Proving Temple's hypothesis for ¹Σg⁺, ³Σu⁺ and ¹Σu⁺ in two electrons on charges 3/2, 1/2 and 3/2 (line, R = 1.25 bohr)

Two electrons move in the continuum around fixed point charges: X(1), X(2) and X(3) lie on a line in that order, with spacing R, where R = 1.25. In atomic units Ĥ = h₁ + h₂ + 1/r₁₂, with h = −∇²/2 − (3/2)/r_X(1) − (1/2)/r_X(2) − (3/2)/r_X(3). Energies omit the Coulomb energy among the centres, 2·(3/4)/1.25 + (9/4)/2.5 = 2.1. The point group is D∞h, of whose rotations about the z axis only multiples of 45° are used to sort the states. In each of the sectors ¹Σg⁺ (totally symmetric), ³Σu⁺ (transforming like z) and ¹Σu⁺, the levels are E₀ ≤ E₁ ≤ …, with each multiplet counted once. How much repulsion must a bound on E₁ keep for Temple's inequality to bound E₀?

Bounds are rounded outwards (lower ones and ρ down, upper ones up). Gaps and widths come from the printed numbers, and the gaps are rounded up.

For a normalized ψ of K symmetrized correlated Gaussians, λ = ⟨Ĥ⟩ is an upper bound and r = (Ĥ − λ)ψ is the residual. If λ < ρ ≤ E₁, then (Ĥ − E₀)(Ĥ − ρ) ≥ 0, which gives Temple's E₀ ≥ λ − ‖r‖²/(ρ − λ). Even with half its kinetic energy, h is certified to stay above −3.5. So with T the electrons' kinetic energy and any s > 0, Ĥ + c ≥ (T + s)/2 for c = 7 + s/2. Dividing the product by Ĥ + c discounts the residual's short wavelengths, and gives the weighted bound E₀ ≥ λ − μ(ρ + c)/(ρ − λ) for a certified μ ≥ 2⟨r|(T + s)⁻¹|r⟩. Both norms are rounded up far enough to cover the rounding of λ.

The states of h below −0.311 are counted by the eigenvalues above 1 of its Birman–Schwinger kernel. Expanding that in 1518 Sturmians, with a bound on the rest, shows that eigenvalue number 30 is at most 0.973, so there are only 29: 5×σg + 4×σu + 4×πu + 2×πg + 2×δg + δu + φu. Gaussian orbitals |i⟩ approximate those, and 2×σg + πg + σu + πu more, marked °, allow for correlation. Bounds on their residuals prove h ≥ Σ eᵢ|i⟩⟨i| − 0.311(1 − P), where P projects on all 36. These are the main ones used below, with their radius about the centre of charge, their mean inverse distance from each kind of centre (which shows where they sit) and their e:

orbital | √⟨r²⟩ | ⟨1/r_X(1)⟩ | ⟨1/r_X(2)⟩ | e
1σg | 1.36 | 0.95 | 1.01 | −2.3158
1σu | 1.63 | 1.05 | 0.73 | −1.9307
2σg | 2.47 | 0.59 | 0.71 | −0.9463
3σg | 3.1 | 0.45 | 0.41 | −0.8489
2σu | 3.8 | 0.38 | 0.33 | −0.7161
4σu | 7.0 | 0.21 | 0.19 | −0.3892
5σu° | 3.7 | 0.77 | 0.58 | −0.0753

Without repulsion a configuration has its bare energy, the sum of its e. A state with an electron outside P is only known to lie above −2.3158 − 0.311 = −2.6268, a ceiling on every bound from these orbitals. Bazley's projection restores part of the repulsion: by Cauchy–Schwarz, 1/r₁₂ is at least the operator that is (Q r₁₂ Q)⁻¹ on a set Q of configurations and 0 elsewhere, so that replacement lowers every level. A bound is set either by an eigenvalue of the matrix inside Q or by something left outside. Q starts from the lowest two configurations. Each later step adds the lowest one outside if that holds the bound down, and otherwise the one that gains most at that step. The first few give a certificate: with their bare energies D on a diagonal and a rounded matrix M ≥ Q r₁₂ Q, completing squares in D + M⁻¹ − x leaves as many negative ones as there are eigenvalues below x. That is done with the exact M⁻¹ and shown rounded, without terms under 0.0005, and rounding M and x can leave it a little below the table's row for the same configurations. The conclusions use each table's last row, and not these short certificates. Each table also shows how far below λ the two bounds on E₀ fall with that ρ, rounded up.

¹Σg⁺ has 7·8/2 (σg⊗σg) + 5·6/2 (σu⊗σu) + 5·6/2 (πu⊗πu) + 3·4/2 (πg⊗πg) + 2·3/2 (δg⊗δg) + 1·2/2 (δu⊗δu) + 1·2/2 (φu⊗φu) = 69 configurations. With K = 256 (64 s), λ = −3.98537595, ‖r‖² = 0.0202, s = 2, c = 8 and μ = 3.69×10⁻⁷.

added to Q | its bare energy | ρ set by | ρ | ρ − λ | Temple gap | weighted gap
nothing |  | (1σu)² | −3.862 | 0.12337595 | 0.164 | 0.00001238
(1σg)² | −2.3158 − 2.3158 = −4.6316 | (1σu)² | −3.862 | 0.12337595 | 0.164 | 0.00001238
(1σu)² | −1.9307 − 1.9307 = −3.8614 | Q's matrix | −3.284 | 0.70137595 | 0.0289 | 0.00000249
1σu 2σu | −1.9307 − 0.7161 = −2.6468 | Q's matrix | −3.274 | 0.71137595 | 0.0284 | 0.00000246
1σu 5σu° | −1.9307 − 0.0753 = −2.0060 | Q's matrix | −3.266 | 0.71937595 | 0.0281 | 0.00000243
1σu 4σu | −1.9307 − 0.3892 = −2.3199 | 1σg 2σg | −3.263 | 0.72237595 | 0.0280 | 0.00000242
1σg 2σg | −2.3158 − 0.9463 = −3.2621 | Q's matrix | −3.259 | 0.72637595 | 0.0279 | 0.00000241
all 69 |  | Q's matrix | −3.215 | 0.77037595 | 0.0263 | 0.00000230

Dropping the repulsion already gives ρ > λ. For the first three, with x = −3.274:

rows of M | rows of M⁻¹, to four decimals | diagonal of D + M⁻¹ − x
1.745  −0.559  −0.032 | 0.6302  0.1771  0.0239 | −0.7274
−0.559  2.043  −0.401 | 0.1771  0.5496  0.0591 | −0.0378
−0.032  −0.401  3.822 | 0.0239  0.0591  0.2680 | 0.8952

The quadratic form is about 0.895(v₃ + 0.027v₁ + 0.066v₂)² − 0.728(v₁ − 0.241v₂)² + 0.0006v₂². Outside Q nothing is below 1σg 2σg at −3.2621, so E₁ ≥ −3.274.

³Σu⁺ has 7·5 (σg⊗σu) + 5·3 (πu⊗πg) + 2·1 (δg⊗δu) = 52 configurations. With K = 256 (65 s), λ = −3.80766570, ‖r‖² = 0.0224, s = 2, c = 8 and μ = 2.74×10⁻⁷.

added to Q | its bare energy | ρ set by | ρ | ρ − λ | Temple gap | weighted gap
nothing |  | 1σg 2σu | −3.032 | 0.77566570 | 0.0289 | 0.00000176
1σg 1σu | −2.3158 − 1.9307 = −4.2465 | 1σg 2σu | −3.032 | 0.77566570 | 0.0289 | 0.00000176
1σg 2σu | −2.3158 − 0.7161 = −3.0319 | 1σu 2σg | −2.877 | 0.93066570 | 0.0241 | 0.00000151
1σu 2σg | −1.9307 − 0.9463 = −2.8770 | 1σu 3σg | −2.780 | 1.02766570 | 0.0218 | 0.00000140
1σu 3σg | −1.9307 − 0.8489 = −2.7796 | Q's matrix | −2.768 | 1.03966570 | 0.0216 | 0.00000138
1σg 5σu° | −2.3158 − 0.0753 = −2.3911 | Q's matrix | −2.765 | 1.04266570 | 0.0215 | 0.00000138
1σg 4σu | −2.3158 − 0.3892 = −2.7050 | Q's matrix | −2.761 | 1.04666570 | 0.0215 | 0.00000138
all 52 |  | Q's matrix | −2.754 | 1.05366570 | 0.0213 | 0.00000137

Dropping the repulsion already gives ρ > λ. For the first three, with x = −2.77:

rows of M | rows of M⁻¹, to four decimals | diagonal of D + M⁻¹ − x
2.49  −0.28  −0.58 | 0.4227  0.0215  0.0804 | −1.0538
−0.28  3.82  0.45 | 0.0215  0.2677  −0.0369 | 0.0058
−0.58  0.45  2.93 | 0.0804  −0.0369  0.3629 | 0.2559

The quadratic form is about −1.054(v₁ − 0.020v₂ − 0.076v₃)² + 0.262(v₃ − 0.134v₂)² + 0.0015v₂². Outside Q nothing is below 1σu 3σg at −2.7796, so E₁ ≥ −2.7796.

¹Σu⁺ has 7·5 (σg⊗σu) + 5·3 (πu⊗πg) + 2·1 (δg⊗δu) = 52 configurations. With K = 256 (65 s), λ = −3.37758188, ‖r‖² = 0.0206, s = 2, c = 8 and μ = 7.61×10⁻⁷.

added to Q | its bare energy | ρ set by | ρ | ρ − λ | Temple gap | weighted gap
nothing |  | 1σg 2σu | −3.032 | 0.34558188 | 0.0597 | 0.00001094
1σg 1σu | −2.3158 − 1.9307 = −4.2465 | 1σg 2σu | −3.032 | 0.34558188 | 0.0597 | 0.00001094
1σg 2σu | −2.3158 − 0.7161 = −3.0319 | 1σu 2σg | −2.877 | 0.50058188 | 0.0412 | 0.00000779
1σu 2σg | −1.9307 − 0.9463 = −2.8770 | 1σu 3σg | −2.780 | 0.59758188 | 0.0345 | 0.00000665
1σu 3σg | −1.9307 − 0.8489 = −2.7796 | Q's matrix | −2.760 | 0.61758188 | 0.0334 | 0.00000646
1σg 5σu° | −2.3158 − 0.0753 = −2.3911 | Q's matrix | −2.754 | 0.62358188 | 0.0331 | 0.00000641
1σg 4σu | −2.3158 − 0.3892 = −2.7050 | Q's matrix | −2.751 | 0.62658188 | 0.0329 | 0.00000638
all 52 |  | Q's matrix | −2.743 | 0.63458188 | 0.0325 | 0.00000631

Dropping the repulsion already gives ρ > λ. For the first three, with x = −2.76:

rows of M | rows of M⁻¹, to four decimals | diagonal of D + M⁻¹ − x
1.358  −0.329  0.176 | 0.7565  0.0597  −0.0436 | −0.7300
−0.329  3.791  −0.515 | 0.0597  0.2766  0.0561 | 0.0047
0.176  −0.515  2.350 | −0.0436  0.0561  0.4411 | 0.3241

The quadratic form is about −0.730(v₁ − 0.082v₂ + 0.060v₃)² + 0.327(v₃ + 0.161v₂)² + 0.0011v₂². Outside Q nothing is below 1σu 3σg at −2.7796, so E₁ ≥ −2.7796.

Below, E₀ is enclosed by λ and the smallest gap. Separate Ritz calculations bound E₁ from above. The width of E₀'s enclosure is given relative to the ionization energy (the ion's ground energy, from a separate trial function, less this level's upper bound: −2.315 + 3.985 = 1.670 for ¹Σg⁺, −2.315 + 3.807 = 1.492 for ³Σu⁺, −2.315 + 3.377 = 1.062 for ¹Σu⁺).

sector | leading configurations of E₀ → E₁ (uncertified) | E₀ | width | E₁ | E₁ − E₀
¹Σg⁺ | (1σg)² (89%) → (1σu)² (79%) | [−3.98537825, −3.98537595] | 0.00014% | [−3.215, −3.169] | [0.770, 0.817]
³Σu⁺ | 1σg 1σu (99%) → 1σg 2σu (91%) | [−3.80766707, −3.80766570] | 0.000092% | [−2.754, −2.748] | [1.053, 1.060]
¹Σu⁺ | 1σg 1σu (92%) → 1σg 2σu (81%) | [−3.37758819, −3.37758188] | 0.00059% | [−2.743, −2.730] | [0.634, 0.648]

The second Ritz value of ψ's Gaussians, −2.734 in ³Σu⁺, is above E₁ and would be a false ρ. The lowest triplet is ³Σu⁺, as the same methods give ³Πu ≥ −2.9755, ³Σg⁺ ≥ −2.8813, ³Πg ≥ −2.7066 and at least −2.6413 in every other sector.